Which occupied and virtual blocks of T1 and T2 matter: two C–O σ bonds and one Si–C π bond of the molecule COC(O)=[SiH2] with its O2–C3 bond stretched to 2.55 Å

The molecule C₂H₆O₂Si (SMILES COC(O)=[SiH2], with its heavy atoms numbered from the left), with its O2–C3 bond stretched from 1.38 to 2.55 Å. Bond lengths in Å: C3–O4 1.39; C3–Si 1.76. We keep 6 electrons in 6 localized RHF/6-31G orbitals, and freeze the other 42. Filled in the mean field: 1 = σ(C3–O4), 2 = σ(O2–C3), 3 = π(C3–Si). Empty: 4 = π*(C3–Si), 5 = σ*(O2–C3), 6 = σ*(C3–O4).

H = Σ h_pq E_pq + ½ Σ (pq|rs)(E_pq E_rs − δ_qr E_ps), where E_pq = a_p†a_q + b_p†b_q, and a and b annihilate up and down electrons. Our bounds are for this finite model, defined by these rounded integrals, with h_pq = h_qp, (pq|rs) = (qp|rs) = (rs|pq) and all others zero. Repulsion integrals under 10 were replaced by their mean field. All energies are in millihartree.
h11 = −3031, h22 = −1920, h33 = −1924, h44 = −1671, h55 = −2050, h66 = −1990, h12 = −14, h13 = −4, h14 = 10, h15 = 5, h16 = −121, h23 = −22, h24 = 10, h25 = 312, h26 = −76, h34 = −457, h45 = 7, h46 = −12, h56 = 33
(11|11) = 795, (11|22) = 266, (11|33) = 349, (11|44) = 346, (11|55) = 405, (11|66) = 699, (22|22) = 501, (22|33) = 249, (22|44) = 239, (22|55) = 426, (22|66) = 285, (33|33) = 384, (33|44) = 367, (33|55) = 340, (33|66) = 368, (44|44) = 369, (44|55) = 329, (44|66) = 365, (55|55) = 495, (55|66) = 435, (66|66) = 675
(13|13) = 13, (14|14) = 13, (15|15) = 17, (16|16) = 185, (24|24) = 10, (25|25) = 164, (26|26) = 15, (34|34) = 120, (35|35) = 13, (36|36) = 17, (45|45) = 15, (46|46) = 21, (56|56) = 32
(11|14) = −10, (11|15) = 14, (11|16) = −81, (11|25) = −113, (11|26) = 47, (11|34) = 132, (11|45) = 13, (11|56) = 24, (22|15) = −15, (22|16) = 44, (22|23) = 11, (22|24) = −23, (22|25) = 94, (22|26) = −20, (22|34) = 68, (22|45) = −21, (22|56) = −26, (33|16) = 65, (33|24) = 12, (33|25) = −90, (33|26) = 11, (33|34) = 70, (33|56) = 21, (44|16) = 57, (44|24) = 12, (44|25) = −85, (44|26) = 13, (44|34) = 53, (44|56) = 18, (55|16) = 73, (55|23) = 11, (55|25) = −41, (55|34) = 123, (66|16) = −31, (66|23) = 10, (66|25) = −123, (66|26) = 42, (66|34) = 144, (66|45) = 12, (66|56) = 23
(12|16) = 20, (12|25) = −11, (12|56) = −10, (13|14) = 12, (13|36) = 14, (13|46) = 15, (14|36) = 14, (14|46) = 14, (15|56) = 19, (16|25) = −34, (16|34) = 43, (23|34) = 10, (24|25) = −20, (25|26) = −30, (25|34) = −49, (25|45) = −17, (25|56) = −20, (26|34) = 11, (35|45) = 12, (36|46) = 18

We want the energy E of the lowest singlet to within 0.7, using only some blocks of the three-index conditions. A block takes each factor from one class of the mean field's orbitals: occupied (o), {1,2,3}; virtual (v), {4,5,6}. The variational 2-RDM (two-electron reduced density matrix) lower bound, or bootstrap, is a semidefinite program. Its unknowns are the one- and two-body moments (expectation values), and it minimizes ⟨H⟩ under conditions that the true state meets. The moments that it finds, the minimizer, need not be those of any state. They can be taken real, and averaged over spin rotations. We start with the sum rules ⟨N⟩ = 6, ⟨E_pq N⟩ = 6⟨E_pq⟩ and ⟨S²⟩ = 0, and with ⟨O†O⟩ ≥ 0 for every O that removes two electrons (the P condition), adds two (Q) or moves one (G). At each step we try further conditions, shortlist them, and from that list keep the cheapest that meets the target, or else the cheapest that gains at least three quarters as much as the best. A new block can be a matrix of its own, or share one with other blocks, which adds the entries between them. If it joins the last matrix that we kept, we count only the rise in cost.

For orbital 1, say, α1 = a1†a1, β1 = b1†b1, α1′ = 1 − α1, n1 = E11, m1 = 2 − n1, S1 is its spin, and z1 and d1 project on zero and double occupation. A configuration lists the number of electrons in each orbital. The upper bound comes from a trial state, here the lowest singlet eigenvector, at −8757.13. Its main configurations, with their weights rounded down, are 222000 81.0%, 202020 8.1%, 220200 4.8%, 212010 1.9%, 202011 0.68%, 022002 0.60%. Numbers are computed in floating point unless they are called proved. Proved bounds are rounded outwards. Unproved energies and gains can be off by 1 in their last digit, as we round them so that they add up. Working uses the printed numbers, an expectation value given without working uses the unrounded moments, and a 0 may be a small number rounded.

Step 1. P, Q and G give −8763.86, which leaves a gap of 6.73. We show a few of the moments, rounded, in units of 10⁻⁴. We mostly pick ones that differ a lot from the trial state's, or that a test below depends on.
moment | meaning | trial state | minimizer
m3 | holes in π(C3–Si) | 1261 | 1419
z1 | σ(C3–O4) empty | 75 | 100
m1m2 | holes in σ(C3–O4) times holes in σ(O2–C3) | 46 | 196
m1n5 | holes in σ(C3–O4) times electrons in σ*(O2–C3) | 48 | 178
m1n6 | holes in σ(C3–O4) times electrons in σ*(C3–O4) | 323 | 407
E31E64 | electrons from σ(C3–O4) to π(C3–Si) and from π*(C3–Si) to σ*(C3–O4) | −281 | −452
E52E43 | electrons from σ(O2–C3) to σ*(O2–C3) and from π(C3–Si) to π*(C3–Si) | 1324 | 1842
Against the trial state, the minimizer changes the terms of H that move no electrons by +9.0. Among the others, it saves most on moving two electrons from σ(O2–C3) and π(C3–Si) to π*(C3–Si) and σ*(O2–C3) (−5.1), then a pair from σ(C3–O4) to σ*(C3–O4) (−2.8), then an electron from π(C3–Si) to π*(C3–Si) (−2.7).

To find the numbered tests, we scan thousands of simple three-index inequalities at the minimizer, and pick a few that it breaks, favouring short ones with a large estimated gain.

Erdahl's T2 condition is ⟨O†O + OO†⟩ ≥ 0 for any sum O of products of a creator followed by two annihilators. The three-body terms cancel.
(1) This tests the amplitude for moving two electrons from σ(C3–O4) and π*(C3–Si) to π(C3–Si) and σ*(C3–O4) with the T2 operators u = b1†a1a6 and v = b3†a1a4, writing (u,v) for ⟨u†v + vu†⟩.
(u,u) = ⟨α1β1′α6 + α1′β1α6′⟩ = ⟨½ m1 − z1 + ⅔ S1·S6⟩ = ½(207) − 100 + ⅔(−4) ≈ 0.8
(v,v) = ⟨α1β3′α4 + α1′β3α4′⟩ = ⟨½ m1 − ¼ m1m3 − ¼ m1n4 + ¼ m3n4 + ⅓ S1·S3 + ⅓ S1·S4 + ⅓ S3·S4⟩ = ½(207) − ¼(168) − ¼(186) + ¼(2641) + ⅓(−20) + ⅓(18) + ⅓(−122) ≈ 634
(u,v) = ⟨−a6†b3†b1a4⟩ = ⟨−⅓ E31E64 − ⅙ E61E34⟩ = −⅓(−452) − ⅙(252) ≈ 109
For O = 7u − v, (O,O) = 49(0.8) + 634 − 14(109) ≈ −853, which is impossible. The trial state gives 200.

T1 is like T2, but for products of three annihilators.
(2) This tests a diagonal element of T1 on σ(C3–O4), σ*(O2–C3) and σ*(C3–O4), with u = a1a5a6.
(u,u) = ⟨α1α5α6 + α1′α5′α6′⟩ = ⟨½ m1 − ¼ m1n5 − ¼ m1n6 + ¼ n5n6 + ⅓ S1·S5 + ⅓ S1·S6 + ⅓ S5·S6⟩ = ½(207) − ¼(178) − ¼(407) + ¼(166) + ⅓(−4) + ⅓(−4) + ⅓(−57) ≈ −22.9, which is impossible. The trial state gives 3.5.

A condition's cost is its number of Lagrange multipliers: one for an equation or inequality, and r(r + 1)/2 for each spin block with r rows, which makes 2034 for P, Q and G. Its least eigenvalue is that of its matrix at the current minimizer, in the moments' units, with a row for each distinct product of operators. Its gain is the rise in the bound when we add it and solve again.
condition | cost | least eigenvalue | gain
T1 on ooo | 37 | 8131 | 0.00
T1 on oov | 423 | −39 | 1.19
T1 on ovv | 423 | −40 | 0.88
T1 on vvv | 37 | 8165 | 0.00
T2 on o†oo | 423 | −12 | 0.10
T2 on o†ov | 1863 | −45 | 1.46
T2 on o†vv | 423 | 8114 | 0.00
T2 on v†oo | 423 | 8132 | 0.00
T2 on v†ov | 1863 | −51 | 1.03
T2 on v†vv | 423 | −8.2 | 0.06
We keep T1 on oov, and the gap falls to 5.54.

Step 2.
moment | meaning | trial state | minimizer
m3 | holes in π(C3–Si) | 1261 | 1431
n4 | electrons in π*(C3–Si) | 1289 | 1432
z1 | σ(C3–O4) empty | 75 | 89
S1·S4 | spin correlation of σ(C3–O4) and π*(C3–Si) | 3 | 12
E52E43 | electrons from σ(O2–C3) to σ*(O2–C3) and from π(C3–Si) to π*(C3–Si) | 1324 | 1842

T2′ extends T2 by letting each of its two squares add its own single annihilators, on any of the same orbitals, to O.
(3) This tests the amplitude for moving two electrons from σ(C3–O4) and π*(C3–Si) to π(C3–Si) and σ*(C3–O4) with the T2′ operators u = a1E14, v = m1a4 and w = E16a3.
(u,u) = ⟨m1 − z1 − 2 S1·S4⟩ = 194 − 89 − 2(12) = 81
(v,v) = ⟨m1 + 2 z1⟩ = 194 + 2(89) = 372
(w,w) = ⟨m3 − ½ m1m3 + ½ m1n6 − ½ m3n6 − 2 S1·S6⟩ = 1431 − ½(172) + ½(375) − ½(172) − 2(−6) = 1458.5
(u,v) = ⟨½ m1 + z1⟩ = ½(194) + 89 = 186
(u,w) = ⟨½ E31E64⟩ = ½(−403) = −201.5
(v,w) = ⟨−½ E61E34⟩ = −½(253) = −126.5
For O = 9u − 4v + w, (O,O) = 81(81) + 16(372) + 1458.5 − 72(186) + 18(−201.5) − 8(−126.5) = −2035.5, which is impossible. The trial state gives 963.

(4) This tests the amplitude for moving two electrons from σ(C3–O4) and π*(C3–Si) to π(C3–Si) and σ*(C3–O4) with the T2 operators u = b1†a1a6, v = b3†a1a4 and w = b6†a1a6.
(u,u) = ⟨α1β1′α6 + α1′β1α6′⟩ = ⟨½ m1 − z1 + ⅔ S1·S6⟩ = ½(194) − 89 + ⅔(−6) = 4
(v,v) = ⟨α1β3′α4 + α1′β3α4′⟩ = ⟨½ m1 − ¼ m1m3 − ¼ m1n4 + ¼ m3n4 + ⅓ S1·S3 + ⅓ S1·S4 + ⅓ S3·S4⟩ = ½(194) − ¼(172) − ¼(141) + ¼(2608) + ⅓(−21) + ⅓(12) + ⅓(−128) ≈ 625
(w,w) = ⟨α1α6β6′ + α1′α6′β6⟩ = ⟨½ n6 − d6 + ⅔ S1·S6⟩ = ½(294) − 96 + ⅔(−6) = 47
(u,v) = ⟨−a6†b3†b1a4⟩ = ⟨−⅓ E31E64 − ⅙ E61E34⟩ = −⅓(−403) − ⅙(253) ≈ 92
(u,w) = ⟨b6†b1α1′ − b6†b1α6⟩ = ⟨−½ E61n6 + ½ E61m1⟩ = −½(16) + ½(4) = −6
(v,w) = ⟨−a4†b6†b3a6⟩ = ⟨−⅙ E43n6 − ⅓ E63E46⟩ = −⅙(−56) − ⅓(10) = 6
For O = 8u − v + w, (O,O) = 64(4) + 625 + 47 − 16(92) + 16(−6) − 2(6) = −652, which is impossible. The trial state gives 204.

From here on we list a block on its own only if its least eigenvalue is negative, and among the six lowest for single blocks. We try only a few shared matrices: up to five that add a block to the last matrix that we kept and, from step 3, up to two that pair new blocks of the other type, T1 or T2. Where there are more to choose from, we compare their least eigenvalues, and favour low ones. We solve with 12 conditions, and list 8.
condition | cost | least eigenvalue | gain
T1 on ovv | 423 | −24 | 0.48
T2 on o†oo | 423 | −6.5 | 0.09
T2 on o†ov | 1863 | −23 | 0.53
T2 on v†ov | 1863 | −23 | 0.34
T2 on v†vv | 423 | −1.1 | 0.00
T1 on oov and ooo in one matrix | 262 | −38 | 0.40
T1 on oov and ovv in one matrix | 1233 | −74 | 1.69
T1 on oov and vvv in one matrix | 262 | −26 | 0.62
We keep T1 on oov and ovv in one matrix, and the gap falls to 3.85.

Step 3.
moment | meaning | trial state | minimizer
m1m3 | holes in σ(C3–O4) times holes in π(C3–Si) | 41 | 128
m2n4 | holes in σ(O2–C3) times electrons in π*(C3–Si) | 426 | 286
n4n5 | electrons in π*(C3–Si) times electrons in σ*(O2–C3) | 376 | 237
E31E64 | electrons from σ(C3–O4) to π(C3–Si) and from π*(C3–Si) to σ*(C3–O4) | −281 | −383
E52E43 | electrons from σ(O2–C3) to σ*(O2–C3) and from π(C3–Si) to π*(C3–Si) | 1324 | 1763

(5) This tests the amplitude for moving two electrons from σ(C3–O4) and π*(C3–Si) to π(C3–Si) and σ*(C3–O4) with the T2 operators u = b1†a1a6, v = b3†a1a4 and w = b5†a1a5.
(u,u) = ⟨α1β1′α6 + α1′β1α6′⟩ = ⟨½ m1 − z1 + ⅔ S1·S6⟩ = ½(185) − 79 + ⅔(−8) ≈ 8.2
(v,v) = ⟨α1β3′α4 + α1′β3α4′⟩ = ⟨½ m1 − ¼ m1m3 − ¼ m1n4 + ¼ m3n4 + ⅓ S1·S3 + ⅓ S1·S4 + ⅓ S3·S4⟩ = ½(185) − ¼(128) − ¼(109) + ¼(2471) + ⅓(−19) + ⅓(5) + ⅓(−129) ≈ 603
(w,w) = ⟨α1α5β5′ + α1′α5′β5⟩ = ⟨½ n5 − d5 + ⅔ S1·S5⟩ = ½(2267) − 936 + ⅔(3) = 199.5
(u,v) = ⟨−a6†b3†b1a4⟩ = ⟨−⅓ E31E64 − ⅙ E61E34⟩ = −⅓(−383) − ⅙(271) = 82.5
(u,w) = ⟨−a6†b5†b1a5⟩ = ⟨−⅙ E61n5 − ⅓ E51E65⟩ = −⅙(−37) − ⅓(−28) = 15.5
(v,w) = ⟨−a4†b5†b3a5⟩ = ⟨−⅙ E43n5 − ⅓ E53E45⟩ = −⅙(−588) − ⅓(270) = 8
For O = 16u − 2v − w, (O,O) = 256(8.2) + 4(603) + 199.5 − 64(82.5) − 32(15.5) + 4(8) ≈ −1033, which is impossible. The trial state gives 750.

(6) This tests the amplitude for moving two electrons from σ(C3–O4) and π*(C3–Si) to π(C3–Si) and σ*(C3–O4) with the T2 operators u = E31a6, v = E46a6 and w = E41a1.
(u,u) = ⟨m1 − ½ m1m3 − ½ m1n6 + ½ m3n6 − 2 S1·S3⟩ = 57
(v,v) = ⟨½ n4 + d6 − ½ n4n6⟩ = 702
(w,w) = ⟨1 − m1 − ½ n4 + z1 + ½ m1n4⟩ = 9267
(u,v) = ⟨½ E31E64⟩ = −192
(u,w) = ⟨−½ E41E63 − ½ E61E43⟩ = 557
(v,w) = ⟨½ E61²⟩ = −861
For O = 20u + 4v − w, (O,O) = 400(57) + 16(702) + 9267 + 160(−192) − 40(557) − 8(−861) = −2813, which is impossible. The trial state gives 7654.

We solve with 12 conditions, and list 6.
condition | cost | least eigenvalue | gain
T2 on o†ov | 1863 | −4.9 | 0.15
T2 on v†ov | 1863 | −2.1 | 0.04
T1 on oov, ovv and ooo in one matrix | 487 | −40 | 1.09
T1 on oov, ovv and vvv in one matrix | 487 | −37 | 1.09
T2 on o†oo and o†ov in one matrix | 3987 | −15 | 0.30
T2 on o†ov and o†vv in one matrix | 3987 | −13 | 0.48
The last addition has cut the gain of T2 on v†ov from 0.34 to 0.04. We keep T1 on oov, ovv and ooo in one matrix, and the gap falls to 2.76.

Step 4.
moment | meaning | trial state | minimizer
z1 | σ(C3–O4) empty | 75 | 79
m2m3 | holes in σ(O2–C3) times holes in π(C3–Si) | 358 | 197
n4n5 | electrons in π*(C3–Si) times electrons in σ*(O2–C3) | 376 | 203
E43 | an electron from π(C3–Si) to π*(C3–Si) | −874 | −902
E31E64 | electrons from σ(C3–O4) to π(C3–Si) and from π*(C3–Si) to σ*(C3–O4) | −281 | −357
Against the trial state, the minimizer changes the terms of H that move no electrons by +4.94. Among the others, it saves most on moving an electron from π(C3–Si) to π*(C3–Si) (−2.28), then two electrons from σ(O2–C3) and π(C3–Si) to π*(C3–Si) and σ*(O2–C3) (−1.64), then two electrons from σ(C3–O4) and π(C3–Si) to π*(C3–Si) and σ*(C3–O4) (−1.13).

(7) This tests the amplitude for moving a pair from π(C3–Si) to π*(C3–Si) with the T2 operators u = b1†a1a6, v = b3†a1a4 and w = b4†a1a3.
(u,u) = ⟨α1β1′α6 + α1′β1α6′⟩ = ⟨½ m1 − z1 + ⅔ S1·S6⟩ = 7
(v,v) = ⟨α1β3′α4 + α1′β3α4′⟩ = ⟨½ m1 − ¼ m1m3 − ¼ m1n4 + ¼ m3n4 + ⅓ S1·S3 + ⅓ S1·S4 + ⅓ S3·S4⟩ = 631
(w,w) = ⟨α1α3β4′ + α1′α3′β4⟩ = ⟨1 − ½ m1 − ½ m3 − ½ n4 + ¼ m1m3 + ¼ m1n4 + ¼ m3n4 + ⅓ S1·S3 + ⅓ S1·S4 + ⅓ S3·S4⟩ = 9168
(u,v) = ⟨−a6†b3†b1a4⟩ = ⟨−⅓ E31E64 − ⅙ E61E34⟩ = 75
(u,w) = ⟨−a6†b4†b1a3⟩ = ⟨−⅓ E41E63 − ⅙ E61E43⟩ = 230
(v,w) = ⟨−a4†b4†b3a3⟩ = ⟨−½ E43²⟩ = 2292
For O = 20u − 6v + w, (O,O) = 400(7) + 36(631) + 9168 − 240(75) + 40(230) − 12(2292) = −1620, which is impossible. The trial state gives 876.

We solve with 10 conditions, and list 5.
condition | cost | least eigenvalue | gain
T2 on o†ov | 1863 | −3.0 | 0.06
T2 on v†ov | 1863 | −2.4 | 0.03
T1 on oov, ovv, ooo and vvv in one matrix | 552 | −15 | 0.46
T2 on o†vv and v†ov in one matrix | 3987 | −6.8 | 0.23
T2 on o†ov and v†oo in one matrix | 3987 | −6.4 | 0.16
We keep T1 on oov, ovv, ooo and vvv in one matrix, and the gap falls to 2.30.

Step 5.
moment | meaning | trial state | minimizer
m2m3 | holes in σ(O2–C3) times holes in π(C3–Si) | 358 | 188
m2n4 | holes in σ(O2–C3) times electrons in π*(C3–Si) | 426 | 258
n4n5 | electrons in π*(C3–Si) times electrons in σ*(O2–C3) | 376 | 206
E43 | an electron from π(C3–Si) to π*(C3–Si) | −874 | −910
E52E43 | electrons from σ(O2–C3) to σ*(O2–C3) and from π(C3–Si) to π*(C3–Si) | 1324 | 1441

We solve with 8 conditions, and list 3.
condition | cost | least eigenvalue | gain
T2 on o†ov | 1863 | −1.6 | 0.03
T2 on o†ov and v†oo in one matrix | 3987 | −4.1 | 0.11
T2 on o†vv and v†ov in one matrix | 3987 | −3.2 | 0.08
We keep T2 on o†ov and v†oo in one matrix, and the gap falls to 2.19.

Step 6.
moment | meaning | trial state | minimizer
m2m3 | holes in σ(O2–C3) times holes in π(C3–Si) | 358 | 183
m3n5 | holes in π(C3–Si) times electrons in σ*(O2–C3) | 356 | 191
n4n5 | electrons in π*(C3–Si) times electrons in σ*(O2–C3) | 376 | 205
E43 | an electron from π(C3–Si) to π*(C3–Si) | −874 | −914
E52E43 | electrons from σ(O2–C3) to σ*(O2–C3) and from π(C3–Si) to π*(C3–Si) | 1324 | 1436

We solve with 8 conditions, and list 4.
condition | cost | least eigenvalue | gain
T2 on o†ov, v†oo and o†oo in one matrix | 2934 | −2.9 | 0.11
T2 on o†ov, v†oo and o†vv in one matrix | 2934 | −1.1 | 0.04
T2 on o†ov, v†oo and v†ov in one matrix | 7209 | −17 | 0.36
T2 on o†ov, v†oo and v†vv in one matrix | 2934 | −2.8 | 0.08
We keep T2 on o†ov, v†oo and v†ov in one matrix, and the gap falls to 1.83.

Step 7.
moment | meaning | trial state | minimizer
m2m3 | holes in σ(O2–C3) times holes in π(C3–Si) | 358 | 161
m3n5 | holes in π(C3–Si) times electrons in σ*(O2–C3) | 356 | 171
n4n5 | electrons in π*(C3–Si) times electrons in σ*(O2–C3) | 376 | 192
E43 | an electron from π(C3–Si) to π*(C3–Si) | −874 | −920
E52E43 | electrons from σ(O2–C3) to σ*(O2–C3) and from π(C3–Si) to π*(C3–Si) | 1324 | 1461
Against the trial state, the minimizer changes the terms of H that move no electrons by +3.69. Among the others, it saves most on moving an electron from π(C3–Si) to π*(C3–Si) (−1.98), then two electrons from σ(O2–C3) and π(C3–Si) to π*(C3–Si) and σ*(O2–C3) (−1.34), then a pair from π(C3–Si) to π*(C3–Si) (−0.78).

We solve with 6 conditions, and list 3.
condition | cost | least eigenvalue | gain
T2 on o†ov, v†oo, v†ov and o†oo in one matrix | 4635 | −6.7 | 0.12
T2 on o†ov, v†oo, v†ov and o†vv in one matrix | 4635 | −31 | 0.31
T2 on o†ov, v†oo, v†ov and v†vv in one matrix | 4635 | −30 | 0.69
We keep T2 on o†ov, v†oo, v†ov and v†vv in one matrix, and the gap falls to 1.14.

We stop here, at our limit of seven steps.

These seven additions cost 18526, and fall short of the target. Leaving out each matrix in turn would lose 0.19 and 1.16. For comparison, P, Q and G would leave 2.30 with all of T1 at a cost of 2695, or 0.36 with all of T2′ at a cost of 30201.

For the conditions that we kept, the Lagrange multipliers write H as a constant plus terms with nonnegative expectation values (a sum-of-squares certificate, too long to print). Rounding them and the trial state, checking in exact arithmetic and rounding the result outwards proves −8758.28 ≤ E ≤ −8757.13.
Evaluating the certificate in the trial state shows where the remaining gap is, rounded so as to add up: 0.01 in P, 0.04 in Q, 0.51 in G, 0.13 in T1 on oov, ovv, ooo and vvv in one matrix and 0.45 in T2 on o†ov, v†oo, v†ov and v†vv in one matrix.